H₄³⁺ as an irregular planar cluster, lowest π state: a lower bound from the local energy, built term by term

An electron moves around these fixed nuclei, with positions (x, y, z) in bohr:
  1: charge 1 at (8.6, 0, 0)
  2: charge 1 at (0.5, 2.2, 0)
  3: charge 1 at (−2.7, −4.1, 0)
  4: charge 1 at (−6.4, 1.9, 0)
E is the lowest level that is odd in z. In atomic units, without the constant repulsion between the nuclei, H = −∇²/2 + V, where V is the sum over the nuclei of −(charge)/(distance from the nucleus). The lowest such state is χ = z times a positive function, as it has no nodes beyond those that its symmetry forces. Since ∇²χ = 0, ∇²(χf) = χΔf, where Δf = ∇²f + 2∇χ·∇f/χ.
A variational calculation with many Gaussians gives E ≈ −0.5255 (computed). The task is to prove a lower bound without a basis set.

Terms that are alike share a coefficient, and are written as sums:
  Σ is over all the nuclei
  Σ_A is over nucleus 1
  Σ_B is over nucleus 2
  Σ_C is over nucleus 3
  Σ_D is over nucleus 4
  Σ_L is over the pair (2, 3), 7.1 apart
  Σ_N is over the pair (1, 2), 8.4 apart
  Σ_U is over the triple (1, 2, 3)
Inside a sum, a, b and d are the electron's distances from the first, second and third nucleus. So |∇a| = 1 and Δa = 4/a, and c = ∇a·∇b is the cosine of the angle between the directions to the two nuclei. Also r² = x² + y² + z².

The local energy of φ = χ exp(−S) is
  W = Hφ/φ = V + ΔS/2 − |∇S|²/2.
For any state ψ of this symmetry, integration by parts gives ⟨ψ|H − W|ψ⟩ = ∫|∇ψ − ψ∇φ/φ|²/2 ≥ 0, so E ≥ inf W (Barta's inequality). Here S must be finite inside the region. It may have cusps, but no kink across a surface, which would add a delta function to W. W is concave in the coefficients of S, so optimizing them is a convex problem with one constraint for each configuration, and only a few constraints are active. Adding a multiple of f to S changes W at the rate Δf/2 − ∇S·∇f. It can raise the best bound by at most its coefficient times the sum of these rates, weighted by the active constraints' Lagrange multipliers. Limits are for ε → 0⁺. Where W diverges, the constraint is that its leading coefficient is not negative, and the rates are those of that coefficient. The rates use the printed coefficients. Multipliers and optimized values are only computed. The multipliers add up to 1, apart from those where W diverges, and negligible ones are left out. “Proved” means that W ≥ the bound was verified for all configurations by interval arithmetic on boxes, with 1/r as a coordinate far away, and with each pole bounded through its coefficient. Proved bounds are rounded down, and the gaps and their percentages come from the bounds and E as printed.

Start with S = α Σ_A(a) + β Σ_B(a) + γ Σ_C(a) + δ Σ_D(a), a product of orbitals on all the nuclei. W's poles at the nuclei must not be negative, so α ≥ 1/2, β ≥ 1/2, γ ≥ 1/2 and δ ≥ 1/2. But far away all the ∇a are parallel, so |∇S|² tends to at least 4, and the best bound is only −2. S needs each cusp only near its own nucleus.

Each new term comes from a scan of simple ones, with additive constants sized from the variational calculation. Every candidate in turn is added, with all the coefficients roughly optimized, and one is picked by how close its bound comes to the computed E, with a penalty for a long formula. The other candidates shown are sampled afterwards, favouring those that gain, but leaving out any that beat it or nearly tie. Pairs of the candidates shown are tried too, though some may be skipped. A pair is kept only if it looks clearly better than those tried that include the term picked and have no tiny coefficient. The search also tries dropping a term that it added earlier. These tries are reported only when they are adopted.

Round 1. About 340 candidates are tried for a term ηf, including these:
  f = ln(Σ(exp(−0.4a))), for which, with m for the sum, ∇m = Σ((−0.4 exp(−0.4a))∇a), Δm = Σ((0.16 − 1.6/a) exp(−0.4a)) and Δf = Δm/m − |∇m|²/m².
  f = Σ_C(1/(5 + a²)), Δf = Σ_C(8a²/(5 + a²)³ − 10/(5 + a²)²).
  f = Σ_L((a − b)⁴), Δf = Σ_L(16(a − b)³/a − 16(a − b)³/b + 24(1 − c)(a − b)²).
  f = 1/Σ(a), for which, with m for the sum, ∇m = Σ((1)∇a), Δm = Σ(4/a) and Δf = 2|∇m|²/m³ − Δm/m².
With all the coefficients optimized again:
  f | best η | bound
  ln(Σ(exp(−0.4a))) | −1.2 | −0.542
  Σ_C(1/(5 + a²)) | no gain (meaning under about 1% of what is left to gain)
  Σ_L((a − b)⁴) | −0.00044 | −0.897
  1/Σ(a) | −380 | −1.411
Keep ln(Σ(exp(−0.4a))), so that S = α Σ_A(a) + β Σ_B(a) + γ Σ_C(a) + δ Σ_D(a) + η ln(Σ(exp(−0.4a))).
With η = −1.19, δ = 0.094, γ = 0.096, β = 0.12 and α = 0.05, E ≥ −0.5429 is proved, which leaves a gap of 0.017 to the computed E.
At the optimum, the active constraints are:
  (1) (−1.7, 0.1, 3.3), 4.5 from nucleus 2: multiplier 0.75
  (2) (1.9, 4.1, 0), 2.4 from nucleus 2: multiplier 0.15
  (3) (−3.3, −5.5, 0), 1.5 from nucleus 3: multiplier 0.06
  (4) (−7.7, 2.3, 0), 1.4 from nucleus 4: multiplier 0.04

Round 2. About 320 candidates are tried for a term ζf, including these:
  f = Σ_B(ln(10 + a)), Δf = Σ_B(4/(a(10 + a)) − 1/(10 + a)²).
  f = ln(Σ_A(exp(−0.6a)) + 0.7 Σ_B(exp(−0.6a)) + Σ_C(exp(−0.6a)) + Σ_D(exp(−0.6a))).
  f = ln(Σ_A(exp(−a)) + Σ_B(exp(−a)) + 2 Σ_C(exp(−a)) + Σ_D(exp(−a))).
One more from the sample is left out, because its weighted sum of rates is unreliable.
With all the coefficients optimized again:
  f | rates at (1), (2), (3), (4) | weighted sum | best ζ | bound
  Σ_B(ln(10 + a)) | 0.00051, 0.0081, −0.031, −0.030 | −0.0015 | −2.0 | −0.5409
  ln(Σ_A(exp(−0.6a)) + 0.7 Σ_B(exp(−0.6a)) + Σ_C(exp(−0.6a)) + Σ_D(exp(−0.6a))) | 0.071, −0.053, −0.30, −0.38 | 0.012 | 0.34 | −0.5381
  ln(Σ_A(exp(−a)) + Σ_B(exp(−a)) + 2 Σ_C(exp(−a)) + Σ_D(exp(−a))) | 0.22, −0.13, −0.53, −0.66 | 0.087 | 0.031 | −0.5407
Keep ln(Σ_A(exp(−0.6a)) + 0.7 Σ_B(exp(−0.6a)) + Σ_C(exp(−0.6a)) + Σ_D(exp(−0.6a))), so that S = α Σ_A(a) + β Σ_B(a) + γ Σ_C(a) + δ Σ_D(a) + η ln(Σ(exp(−0.4a))) + ζ ln(Σ_A(exp(−0.6a)) + 0.7 Σ_B(exp(−0.6a)) + Σ_C(exp(−0.6a)) + Σ_D(exp(−0.6a))).
With ζ = 0.3, η = −1.73, δ = 0.075, γ = 0.08, β = 0.114 and α = 0.039, E ≥ −0.5384 is proved, which leaves a gap of 0.013.
At the optimum, the active constraints are:
  (1) (0, 1.4, 3.2), 3.3 from nucleus 2: multiplier 0.82
  (2) (−2.3, −1.1, 3), 4.3 from nucleus 3: multiplier 0.09
  (3) (−3.9, −5.3, 0), 1.7 from nucleus 3: multiplier 0.05
  (4) (−7.7, 2.1, 0), 1.3 from nucleus 4: multiplier 0.04

Round 3. About 310 candidates are tried for a term κf, including these:
  f = Σ_C(1/(50 + a²)), Δf = Σ_C(8a²/(50 + a²)³ − 10/(50 + a²)²).
  f = Σ_N((a − b)³), Δf = Σ_N(−12a²/b + 48a + 12b²/a − 48b − 12ac + 12bc).
  f = x/(10 + r²)², Δf = 24r²x/(10 + r²)⁴ − 28x/(10 + r²)³.
  f = ln(Σ(1/(10 + a))), for which, with m for the sum, ∇m = Σ((−1/(10 + a)²)∇a), Δm = Σ(2/(10 + a)³ − 4/(a(10 + a)²)) and Δf = Δm/m − |∇m|²/m².
  f = x/(5 + r²)², Δf = 24r²x/(5 + r²)⁴ − 28x/(5 + r²)³.
With all the coefficients optimized again:
  f | rates at (1), (2), (3), (4) | weighted sum | best κ | bound
  Σ_C(1/(50 + a²)) | 0.00014, −0.00034, −0.00081, 0.00055 | 0.000066 | no gain
  Σ_N((a − b)³) | 22, 6.6, 8.0, −28 | 18 | 0.00020 | −0.5355
  x/(10 + r²)² | −0.00014, 0.000098, −0.00025, −0.00027 | −0.00013 | −1.8 | −0.5380
  ln(Σ(1/(10 + a))) | 0.0019, −0.0026, 0.0017, −0.0060 | 0.0012 | 3.1 | −0.5351
  x/(5 + r²)² | −0.00022, −0.00031, −0.00039, −0.00037 | −0.00024 | no gain
Keep ln(Σ(1/(10 + a))), so that S = α Σ_A(a) + β Σ_B(a) + γ Σ_C(a) + δ Σ_D(a) + η ln(Σ(exp(−0.4a))) + ζ ln(Σ_A(exp(−0.6a)) + 0.7 Σ_B(exp(−0.6a)) + Σ_C(exp(−0.6a)) + Σ_D(exp(−0.6a))) + κ ln(Σ(1/(10 + a))).
With κ = 3.1, ζ = 0.4, η = −2.1, δ = 0.11, γ = 0.113, β = 0.13 and α = 0.08, E ≥ −0.5354 is proved, which leaves a gap of 0.0099.

Round 4. About 300 candidates are tried for a term νf, including these:
  f = Σ_U(abd/(a + b + d)³).
  f = ln(Σ_A(exp(−0.6a)) + Σ_B(exp(−0.6a)) + 1.5 Σ_C(exp(−0.6a)) + Σ_D(exp(−0.6a))).
  f = ln(2 Σ_A(exp(−0.4a)) + Σ_B(exp(−0.4a)) + Σ_C(exp(−0.4a)) + Σ_D(exp(−0.4a))).
  f = Σ_U(1/(a + b + d)).
  f = xy/(50 + r²)², Δf = 24r²xy/(50 + r²)⁴ − 36xy/(50 + r²)³.
  f = z²/(50 + r²), Δf = 6/(50 + r²) − 18z²/(50 + r²)² + 8r²z²/(50 + r²)³.
  f = x²y²/(10 + r²)³, Δf = 2x²/(10 + r²)³ + 2y²/(10 + r²)³ − 78x²y²/(10 + r²)⁴ + 48r²x²y²/(10 + r²)⁵.
With all the coefficients optimized again:
  f | best ν | bound
  Σ_U(abd/(a + b + d)³) | −1.2 | −0.5349
  ln(Σ_A(exp(−0.6a)) + Σ_B(exp(−0.6a)) + 1.5 Σ_C(exp(−0.6a)) + Σ_D(exp(−0.6a))) | −0.17 | −0.5339
  ln(2 Σ_A(exp(−0.4a)) + Σ_B(exp(−0.4a)) + Σ_C(exp(−0.4a)) + Σ_D(exp(−0.4a))) | 1.1 | −0.5327
  Σ_U(1/(a + b + d)) | 3.2 | −0.5341
  xy/(50 + r²)² | −13 | −0.5338
  z²/(50 + r²) | no gain
  x²y²/(10 + r²)³ | no gain
Keep ln(2 Σ_A(exp(−0.4a)) + Σ_B(exp(−0.4a)) + Σ_C(exp(−0.4a)) + Σ_D(exp(−0.4a))), so that S = α Σ_A(a) + β Σ_B(a) + γ Σ_C(a) + δ Σ_D(a) + η ln(Σ(exp(−0.4a))) + ζ ln(Σ_A(exp(−0.6a)) + 0.7 Σ_B(exp(−0.6a)) + Σ_C(exp(−0.6a)) + Σ_D(exp(−0.6a))) + κ ln(Σ(1/(10 + a))) + ν ln(2 Σ_A(exp(−0.4a)) + Σ_B(exp(−0.4a)) + Σ_C(exp(−0.4a)) + Σ_D(exp(−0.4a))).
With ν = 1.1, κ = 3, ζ = 0.43, η = −3.23, δ = 0.12, γ = 0.1105, β = 0.11 and α = 0.094, E ≥ −0.5331 is proved, which leaves a gap of 0.0076.

So far, S = 0.094 Σ_A(a) + 0.11 Σ_B(a) + 0.1105 Σ_C(a) + 0.12 Σ_D(a) − 3.23 ln(Σ(exp(−0.4a))) + 0.43 ln(Σ_A(exp(−0.6a)) + 0.7 Σ_B(exp(−0.6a)) + Σ_C(exp(−0.6a)) + Σ_D(exp(−0.6a))) + 3 ln(Σ(1/(10 + a))) + 1.1 ln(2 Σ_A(exp(−0.4a)) + Σ_B(exp(−0.4a)) + Σ_C(exp(−0.4a)) + Σ_D(exp(−0.4a)))
gives E ≥ −0.5331. The gap is 1.4% of the binding energy, −E.

The search went further. Those steps are left out, as each gained little or was not proved, but they did lead to a better bound. The best one proved is E ≥ −0.5314, which leaves a gap of 0.0059, and comes from
  S = 0.095 Σ_A(a) + 0.1057 Σ_B(a) + 0.106 Σ_C(a) + 0.122 Σ_D(a) − 3.54 ln(Σ(exp(−0.4a))) + 0.45 ln(Σ_A(exp(−0.6a)) + 0.7 Σ_B(exp(−0.6a)) + Σ_C(exp(−0.6a)) + Σ_D(exp(−0.6a))) + 3 ln(Σ(1/(10 + a))) + 1.2 ln(2 Σ_A(exp(−0.4a)) + Σ_B(exp(−0.4a)) + Σ_C(exp(−0.4a)) + Σ_D(exp(−0.4a))) + 0.13 ln(Σ_A(exp(−0.5a)) + Σ_B(exp(−0.5a)) + Σ_C(exp(−0.5a)) + 2 Σ_D(exp(−0.5a))) + 0.26/(10 + r²).